Gap of an XYZ ferromagnet at its factorizing field on the centred square lattice

Spins ½ sit on the centred square lattice (each corner site has 4 axial bonds and 4 diagonal bonds; each centre site has 4 diagonal bonds). H sums a term h over the bonds: P + (3/2)Q on axial bonds and (1/2)P + (3/4)Q on diagonal bonds, where P projects on 3|↑↑⟩ − 4|↓↓⟩ and Q on the singlet. Bound the least nonzero level Δ in the limit of large tori.

All bounds are rounded outwards (lower ones down, upper ones up). The percentage width comes from the printed bounds.

In Pauli matrices, h = 5/8 − (123/200)XX′ − (27/200)YY′ − (1/8)ZZ′ − (7/100)(Z + Z′) on axial bonds and h = 5/16 − (123/400)XX′ − (27/400)YY′ − (1/16)ZZ′ − (7/200)(Z + Z′) on diagonal bonds. The two uniform products of |↑⟩ ± (√3/2)|↓⟩ have zero energy, and overlap by 1/7 per site.

Upper bounds. Call one ground state's spin 0 and the orthogonal spin 1. Then h on axial bonds gives 01 the energy 123/100 and 11 the energy 1/25, with amplitude −27/100 for 01 ↔ 10 and −2√3/25 for 01 ↔ 11; h on diagonal bonds gives 01 the energy 123/200 and 11 the energy 1/50, with amplitude −27/200 for 01 ↔ 10 and −√3/25 for 01 ↔ 11. Waves of a few flips become orthogonal to both ground states on large tori. One flip spread evenly over all sites costs 2 × 24/25 + 4 × 12/25 = 96/25. The normalized uniform waves of one flip on corner sites, one flip on centre sites, two on axial bonds and two on diagonal bonds have the matrix [[63/10,−27/50,−4√6/25,−2√3/25], [−27/50,123/50,0,−2√3/25], [−4√6/25,0,617/50,−27√2/100], [−2√3/25,−2√3/25,−27√2/100,809/100]], whose lowest level gives Δ ≤ 2.3809. The best one-flip Bloch wave found gives Δ ≤ 2.3856. Bloch waves of all configurations within 1, 2 moves of one flip (8, 50 per cell, 0.05 s) give 2.3809, 2.38069, and 99.9% of the best one's weight is on single flips. Allowing up to 4 moves gains nothing in the first 6 digits.

Lower bounds come from H² ≥ γH. In H², products of disjoint bonds are ≥ 0, and adjacent ones obey {h,h′} ≥ −c(h + h′), with c set by the worse parity sector of three spins:
axial then axial, on ↓↑↑, ↑↓↑, ↑↑↓, ↓↓↓: h + h′ = [[111,−75,0,−48], [−75,150,−75,0], [0,−75,111,−48], [−48,0,−48,128]]/100, {h,h′} = [[5400,−8325,7929,−6672], [−8325,11250,−8325,7200], [7929,−8325,5400,−6672], [−6672,7200,−6672,8192]]/10000, c = 0.2278 ≤ 0.228
axial then diagonal, on ↓↑↑, ↑↓↑, ↑↑↓, ↓↓↓: h + h′ = [[186,−150,0,−48], [−150,225,−75,0], [0,−75,147,−96], [−48,0,−96,192]]/200, {h,h′} = [[5400,−8325,7929,−6672], [−8325,11250,−8325,7200], [7929,−8325,5400,−6672], [−6672,7200,−6672,8192]]/20000, c = 0.16202 ≤ 0.163
diagonal then diagonal, on ↓↑↑, ↑↓↑, ↑↑↓, ↓↓↓: h + h′ = [[111,−75,0,−48], [−75,150,−75,0], [0,−75,111,−48], [−48,0,−48,128]]/200, {h,h′} = [[5400,−8325,7929,−6672], [−8325,11250,−8325,7200], [7929,−8325,5400,−6672], [−6672,7200,−6672,8192]]/40000, c = 0.1139 ≤ 0.114
Also h ≤ h² ≤ (3/2)h on axial bonds and (1/2)h ≤ h² ≤ (3/4)h on diagonal bonds. So the weakest bonds, the axial ones, are left with γ = 1 − 6 × 0.228 − 8 × 0.163 ≈ −1.7, which proves nothing.

Knabe's argument squares the star of bonds at each site, which counts each adjacent pair once and each h² twice. The star of 8 at corner sites has gap ≥ 0.602 and the star of 4 at centre sites has gap ≥ 0.562 (a root of 40000x⁴ − 244400x³ + 509937x² − 418329x + 113454). Then the weakest bonds, the axial ones, are left with γ = 0.602 + 0.602 − 3/2 ≈ −0.30, which proves nothing.
The triangles of bonds have gap ≥ 1.046 (a root of 5000x² − 14025x + 9202). Square each instead, correct the count of h², and pay c for the adjacent pairs left over. Then the weakest bonds, the axial ones, are left with γ = 2 × 1.046 − 3/2 − 6 × 0.228 − 4 × 0.163 ≈ −1.4, which proves nothing.

A semidefinite program instead splits H² − γH, sharing out its nearby products and each P and Q among clusters so that every cluster's operator is ≥ 0:
clusters added | shapes so far | unknown weights | Δ ≥ | seconds
three connected sites | 7 | 18 | 0.931 | 0.05
a site with its neighbours and all their mutual bonds | 9 | 54 | 2.3775 | 5
loops of 3 and 4 sites | 10 | 58 | 2.3775 | 5
all connected sets of 4 | 31 | 245 | 2.3775 | 6
all connected sets of 5 | 123 | 1630 | 2.3794 | 15
two loops with a common bond, up to 7 sites | 124 | 1644 | 2.37977 | 16
Without the products of disjoint bonds, the last row would give 2.13.

So 2.37977 ≤ Δ ≤ 2.38069, a width of 0.039% of the upper bound.